Order of two Bloch levels at Γ in a centred rectangular lattice with plane group c2mm

A particle in the infinite continuum has H = −∇² + V, with

V = 1.5 C₁
C₁ = cos x cos y

The coordinates are the phases bᵢ·r of the conventional cell's reciprocal basis, so ∇² = ∂x² + 0.75∂y², with energies in units of ħ²b₁²/2m. Reciprocal vectors G = (h, j) have integer entries with h + j even, and |G|² = h² + 0.75j².

At Bloch vector k = (0, 0), sector A is even under (x, y) → (x, −y), and odd under (−x, y). Sector B is even under (−x, y), and odd under (x, −y). Bound their lowest levels, E_A and E_B, and Δ = E_B − E_A.

Bounds are rounded outwards (lower ones down, upper ones up). Percentages and bounds on Δ come from the printed numbers.

Term by term, V ≥ v = −(1.5×1) = −1.5.

Sector A has symmetrized waves of kinetic energy 1.75, 4, 7, …, of which four are needed.

function | kinetic energy t | mean square
f₁ = sin x cos y | 1.75 | 1/4
f₂ = sin 2x | 4 | 1/2
f₃ = sin 2x cos 2y | 7 | 1/4
f₄ = sin 3x cos y | 9.75 | 1/4

C₁f₁ = (1/4) f₂ + (1/4) f₃
Vf₁ = 0.375 f₂ + 0.375 f₃
C₁f₂ = (1/2) f₁ + (1/2) f₄
Vf₂ = 0.75 f₁ + 0.75 f₄

So f₁ has energy θ = 1.75, and squared couplings (after normalization) w₂ = 0.375²×2 = 0.28125 and w₃ = 0.375² = 0.140625. Orthogonal to f₁ and f₂, H ≥ t + v ≥ 7 − 1.5 = 5.5. So E = 1.594 is a lower bound if the Schur complement of H − E on f₁ and f₂ is nonnegative. Each other function lowers that by at most the product of its couplings over t + v − E, which leaves 1/4 × [[a, b], [b, c]], with
a = 0.156 − 0.140625/3.906 ≥ 0.1199
c = 4.812 − 0.5625/6.656 ≥ 4.7274
b = 0.75
As a > 0 and ac ≥ b², E_A ≥ 1.594. From above, f₁ + u f₂ has energy (1.75 + 1.5 u + 8 u²)/(1 + 2 u²), and u = −0.16 gives E_A ≤ 1.632.

Sector B starts at t = 1.75, 3, 7, …, of which four are needed.

function | t | mean square
g₁ = cos x sin y | 1.75 | 1/4
g₂ = sin 2y | 3 | 1/2
g₃ = cos 2x sin 2y | 7 | 1/4
g₄ = cos x sin 3y | 7.75 | 1/4

C₁g₁ = (1/4) g₂ + (1/4) g₃
Vg₁ = 0.375 g₂ + 0.375 g₃
C₁g₂ = (1/2) g₁ + (1/2) g₄
Vg₂ = 0.75 g₁ + 0.75 g₄

Here θ = 1.75, and w₂ = 0.375²×2 = 0.28125 and w₃ = 0.375² = 0.140625. Keeping g₁ and g₂, with E = 1.517 below 7 − 1.5:
a = 0.233 − 0.140625/3.983 ≥ 0.1976
c = 2.966 − 0.5625/4.733 ≥ 2.8471
b = 0.75
As a > 0 and ac ≥ b², E_B ≥ 1.517. From above, g₁ + u g₂ has energy (1.75 + 1.5 u + 6 u²)/(1 + 2 u²), and u = −0.26 gives E_B ≤ 1.556.

So far −0.115 ≤ Δ ≤ −0.038, which already puts B lower. Now let P project on a sector's n functions of least kinetic energy, listed above or not. Ritz's upper bound ignores the rest. Schur's lower bound keeps the couplings to them, but lowers V to −1.5 among them. Aronszajn's lowers W = V + 1.5 ≥ 0 to WP(PWP)⁻¹PW, and also bounds the second level, which Temple's inequality needs.

sector | n | Ritz (upper) | Schur | Aronszajn | Temple | (upper − best lower)/splitting | time
A | 1 | 1.75 | 1.44 | 1.49 | 1.38 | 332% | 4 ms
A | 3 | 1.6065 | 1.6032 | 1.6034 | 1.5979 | 4.0% | 4 ms
A | 8 | 1.6038227 | 1.6038193 | 1.6038194 | 1.6038011 | 0.0042% | 4 ms
A | 18 | 1.60381964 | 1.60381963 | 1.60381963 | 1.60381963 | 1.3×10⁻⁵% | 5 ms
B | 1 | 1.75 | 1.06 | 1.18 | 0.83 | 728% | 4 ms
B | 3 | 1.5327 | 1.5233 | 1.5240 | 1.5056 | 11% | 4 ms
B | 7 | 1.525590 | 1.525575 | 1.525575 | 1.525475 | 0.019% | 4 ms
B | 16 | 1.52557641 | 1.52557640 | 1.52557640 | 1.52557640 | 1.3×10⁻⁵% | 4 ms

Hence −0.07824324 ≤ Δ ≤ −0.07824322, and B is lower. Among all the levels at this k (uncertified), E_A is band 3 and E_B is band 2.

First-order perturbation theory gives Δ = 0, missing the splitting. Second order gives 1.75 − 0.28125/2.25 − 0.140625/5.25 ≈ 1.5982 for A, which is provably too low, by about 7.2% of |Δ|. For B it gives 1.75 − 0.28125/1.25 − 0.140625/5.25 ≈ 1.4982, which is provably too low, by about 35% of |Δ|.

Against E_B ≈ 1.52557641, at n = 7 the Ritz value, 1.52558905, is 0.00001264 too high and the Schur bound, 1.52557500, is 0.00000141 too low. The omitted part of the state has mean kinetic energy 16.1 and mean potential −0.1 (uncertified), where the bound assumes −1.5. Giving every omitted function the least of their kinetic energies, 16, makes the Schur bound 1.52557492, which multiplies its error by 1.1.